30 strictly correlated electrons in an exponential cloud

In continuous three-dimensional space, 30 electrons have a density ρ ∝ exp(−2r). Pairs at distance d repel with w = 1/d. V is the least mean repulsion of any plan, a joint distribution of the 30 positions with density ρ.

Bounds on V are rounded outwards (lower ones down, upper ones up), and percentages come from the printed numbers unless stated otherwise.

A first bound uses only ∫r²ρ = 30·3 = 90. As Σ_{i<j} d² = 30Σ|r_i|² − |Σr_i|², the mean d² of the 435 pairs is at most (2/29)·90 ≈ 6.21, and since w is falling and convex in d², V is at least 435 times w at that d²: V ≥ 174.

Upper bounds. The mean number N(r) within r is 1, 2, … at r = 0.347, 0.461, 0.551, 0.629, 0.700, 0.768, 0.832, 0.895, 0.957, 1.02, 1.08, 1.14, 1.21, 1.27, 1.34, 1.41, 1.48, 1.55, 1.63, 1.72, 1.81, 1.91, 2.02, 2.14, 2.28, 2.45, 2.66, 2.95, 3.42. Cut ρ into 3000 thin shells of equal weight, deal them into 100 equally likely configurations, optimize each one's angles and rotate it at random. Placing electrons at N(r) = t, 1 + t, 2 + t, … for 0 < t < 1 gives V ≤ 243.599, the zigzag t, 2 − t, 2 + t, 4 − t, 4 + t, … gives 243.481, and annealing the deal gives 243.391 (21 s).

Lower bounds. Suppose w ≥ g = u(r) + u(r′) + Σ_{l≤L} K_l(r, r′) P_l(cos θ) at all radii and mutual angles θ, where each kernel K_l is positive semidefinite. Summed over all pairs and self-pairs, its term is a sum of squared multipole moments, which average at least those of ρ (zero for l > 0). So V ≥ 29∫ρu + ½∬ρρK₀ − ½Σ∫ρK_l(r, r). A semidefinite program finds g in 22 radial splines, and interval arithmetic checks it everywhere, lowering it slightly where needed. Gaps to the best plan are relative to its repulsion:
L | unknowns | V ≥ | gap | time | g at r = r′ = 1.3
0 | 253 | 172.550 | 29% | 4 s | 0.385
1 | 506 | 224.814 | 7.6% | 12 s | 0.544 + 0.256 cos θ
2 | 759 | 236.111 | 3.0% | 14 s | 0.594 + 0.323 cos θ + 0.114 P₂
3 | 1012 | 241.322 | 0.85% | 16 s | 0.629 + 0.389 cos θ + 0.193 P₂ + 0.074 P₃
4 | 1265 | 242.712 | 0.28% | 24 s | 0.647 + 0.426 cos θ + 0.242 P₂ + 0.114 P₃ + 0.036 P₄
6 | 1771 | 243.172 | 0.090% | 35 s | 0.660 + 0.456 cos θ + 0.283 P₂ + 0.154 P₃ + 0.069 P₄ + 0.023 P₅ + 0.003 P₆
8 | 2277 | 243.188 | 0.083% | 50 s | 0.659 + 0.454 cos θ + 0.280 P₂ + 0.151 P₃ + 0.066 P₄ + 0.021 P₅ + 0.002 P₆ + 0.001 P₇
Terms of g under 0.0005 in size are left out.

So 243.188 ≤ V ≤ 243.391. What follows is uncertified. In the best plan, multipole fluctuations account for 3% of the unrounded gap (l = 1), 3% (l = 2), 3% (l = 3), 4% (l = 4), 3% (l = 5) and 3% (l = 6). The rest is any other l, w − g on the plan's pairs, and discretization.

The bound's derivative approximates the Kantorovich potential v = δV/δρ; a trap −v would balance the repulsion. The last three columns are averages over the best plan, for an electron at r and for the count within r:
r | N(r) | ρ | v − v(4.5) | r² × outward force | distance to nearest neighbour | count's variance
0.19 | 0.21 | 6.5 | 19.5 | 0.14 | 0.63 | 0.2
0.28 | 0.58 | 5.5 | 19.1 | 0.42 | 0.62 | 0.2
0.61 | 3.75 | 2.8 | 16.7 | 3.09 | 0.67 | 0.4
0.83 | 6.97 | 1.8 | 14.8 | 5.95 | 0.73 | 1.0
1 | 9.70 | 1.3 | 13.4 | 8.36 | 0.81 | 0.8
1.2 | 12.91 | 0.87 | 11.8 | 11.20 | 0.93 | 1.6
1.4 | 15.92 | 0.58 | 10.3 | 13.89 | 0.97 | 0.6
1.7 | 19.81 | 0.32 | 8.33 | 17.28 | 1.1 | 1.1
2 | 22.86 | 0.17 | 6.68 | 19.92 | 1.4 | 1.1
2.5 | 26.26 | 0.064 | 4.53 | 23.00 | 1.7 | 1.2
3.8 | 29.44 | 0.0048 | 1.11 | 26.62 | 2.7 | 0.2
4.5 | 29.81 | 0.0012 | 0 | 27.52 | 3.2 | 0.2

How closely the rounded series for g follow w at r = r′ = 1.3:
θ | w | L = 1 | L = 2 | L = 4 | L = 8
15° | 2.947 | 0.791 | 1.009 | 1.392 | 1.529
30° | 1.486 | 0.766 | 0.945 | 1.205 | 1.272
45° | 1.005 | 0.725 | 0.851 | 0.974 | 0.988
60° | 0.769 | 0.672 | 0.741 | 0.769 | 0.769
75° | 0.632 | 0.610 | 0.632 | 0.626 | 0.629
90° | 0.544 | 0.544 | 0.537 | 0.540 | 0.543
105° | 0.485 | 0.478 | 0.465 | 0.485 | 0.484
120° | 0.444 | 0.416 | 0.418 | 0.443 | 0.443
150° | 0.398 | 0.322 | 0.386 | 0.393 | 0.398
180° | 0.385 | 0.288 | 0.385 | 0.385 | 0.380

Each program's dual is a relaxed pair distribution. In any plan 30 + 2⟨Σ_{i<j} P_l(cos θ)⟩ is a mean square, but these distributions need to keep it nonnegative only for l ≤ L:
l | L = 1 | L = 2 | L = 4 | L = 8 | plan
1 | 0.2 | 0.1 | 0.1 | 0.1 | 0.1
2 | −398 | 1.0 | 0.8 | 0.8 | 1.0
3 | 72 | −408 | 2.9 | 3 | 3.0
4 | 343 | 303 | 6 | 3 | 7
5 | −22 | 17 | −185 | 19 | 12
6 | −219 | 295 | 207 | 14 | 14